Stability against breakup of an exciton on a neutral double donor with hole mass 1 and electron mass 20 in a plane

Five point charges move in a continuous plane, with H = Σ pᵢ²/2mᵢ + Σᵢ<ⱼ qᵢqⱼ/rᵢⱼ and ħ = 1. Particles 1 to 5 have charges +2, −1, −1, −1, +1 and masses ∞, 20, 20, 20, 1. E is the bottom of the spectrum. No exclusion principle is imposed, as if identical particles were bosons or all had different internal states. Labels such as 12 name groups of particles. Is there a bound state, and by how much?

All bounds are rounded outwards (lower ones down, upper ones up), with T rounded up. Percentages come from the printed numbers and, except the first trial function's, are rounded down.

By the HVZ theorem the continuum starts at the lowest breakup into two fragments. A trial energy proves binding only against lower bounds on those. A fragment with no attraction counts as 0, and a pair with attraction −g/r and ν = 1/mᵢ + 1/mⱼ has −2g²/ν. Triples are bounded below by a verified local energy (Barta) or by their pairs, and quadruples by a splitting into triples. Upper bounds come from Gaussians or from their own breakups. Rounded outwards:
12, 13, 14: g = 2, ν = 0.05, energy −160
25, 35, 45: g = 1, ν = 1.05, energy [−1.905, −1.904]
123, 124, 134: [−238.813, −237.995], at least 48% below its pair 12
125, 135, 145: [−160.250, −160.000], not shown to be below its pair 12
235, 245, 345: [−2.401, −2.389], at least 25% below its pair 25
1234: [−270.360, −258.721]
1235, 1245, 1345: [−240.843, −237.995]
2345: [−3.489, −2.389]

The breakups, up to symmetry, are:
fragments | their charges | energy
1234 + 5 | −1, +1 | [−270.360, −258.721]
123 + 45 | 0, 0 | [−240.718, −239.899]
1235 + 4 | +1, −1 | [−240.843, −237.995]
235 + 14 | −1, +1 | [−162.401, −162.389]
125 + 34 | +2, −2 | [−160.250, −160.000]
2345 + 1 | −2, +2 | [−3.489, −2.389]
234 + 15 | −3, +3 | 0
The lowest is 1234 + 5. If the lowest breakup has oppositely charged fragments, their 1/r tail binds them. So it's enough to get below the breakups whose fragments aren't oppositely charged, which lie at or above −240.718 (123 + 45). The fragments 1234 + 5 already do, so the system is bound whatever a trial function gives.

A first trial function is exp(−Σ aᵢⱼrᵢⱼ²), with a₁₂ = a₁₃ = a₁₄ = 1100, a₂₅ = a₃₅ = a₄₅ = 0.49 and the rest zero. Its kinetic energy is Σaν ≈ (3 × 1100 × 0.05 + 3 × 0.49 × 1.05) ≈ 166.5. Each ⟨1/r⟩ is √(2π/Ω), where Ω is the pair's resistance in a network of conductances aᵢⱼ: Ω₁₂ = Ω₁₃ = Ω₁₄ = 9.088×10⁻⁴, Ω₁₅ = 0.6806, Ω₂₃ = Ω₂₄ = Ω₃₄ = 0.001817, Ω₂₅ = Ω₃₅ = Ω₄₅ = 0.6809. The potential energy is −6 × 83.15 + 2 × 3.038 + 3 × 58.80 − 3 × 3.038 ≈ −325.5. The total, about −159.0, is 41% short of −270.360.

Sums of such Gaussians, symmetrized and with every aᵢⱼ locally optimized as a random search adds terms, under a growing cap on their widths, give in ball arithmetic the upper bounds U. Margins are relative, and rounded down.
Gaussians | U | margin below −270.360 | below −258.721 (no proof) | seconds
1 | −216.7 | −19.9% | −16.3% | 0.03
4 | −255.5 | −5.50% | −1.25% | 0.2
12 | −259.6 | −3.98% | 0.339% | 0.9
35 | −260.508 | −3.65% | 0.690% | 2.6
100 | −260.676 | −3.59% | 0.755% | 8.4
300 | −260.696 | −3.58% | 0.763% | 44

The system is bound, as argued above. But U doesn't get below −270.360, so no least binding energy is proved. A separate splitting of H into triples gives E ≥ −276.63, so the binding energy is at most 18.0.

In the last trial state (⟨1/r⟩ is rounded so as to raise the energy, and ⟨r⟩ is uncertified):
pairs | qᵢqⱼ | ⟨1/r⟩ | ⟨r⟩ | ⟨r⟩ of the pair alone
12, 13, 14 | −2 | 112.95 | 0.0210 | 0.0125
15 | +2 | 3.8832 | 0.506 | –
23, 24, 34 | +1 | 53.424 | 0.0332 | –
25, 35, 45 | −1 | 3.8946 | 0.506 | 0.525
Its potential energy is thus V ≤ −521.34, and its kinetic energy is found to be T ≤ 1725.1/m₂ + 1725.1/m₃ + 1725.1/m₄ + 1.9339/m₅. For other masses the same state, best dilated, gives E ≤ −V²/(4T). That proves binding if it's below each breakup whose fragments don't have opposite charges, since a 1/r tail binds any that do. For a fragment of three or more, lighter particles keep the lower bound, and ones f times as heavy at worst multiply it by f. For example:
change | T | E ≤ | those breakups ≥ | verdict
m₂ × 0.5 | 346.96 | −195.84 | −240.72 (123 + 45) | undecided
m₂ × 0.9 | 270.29 | −251.39 | −240.72 (123 + 45) | bound
m₂ × 1.1 | 252.86 | −268.72 | −264.60 (123 + 45) | bound
m₂ × 2 | 217.58 | −312.29 | −479.54 (123 + 45) | undecided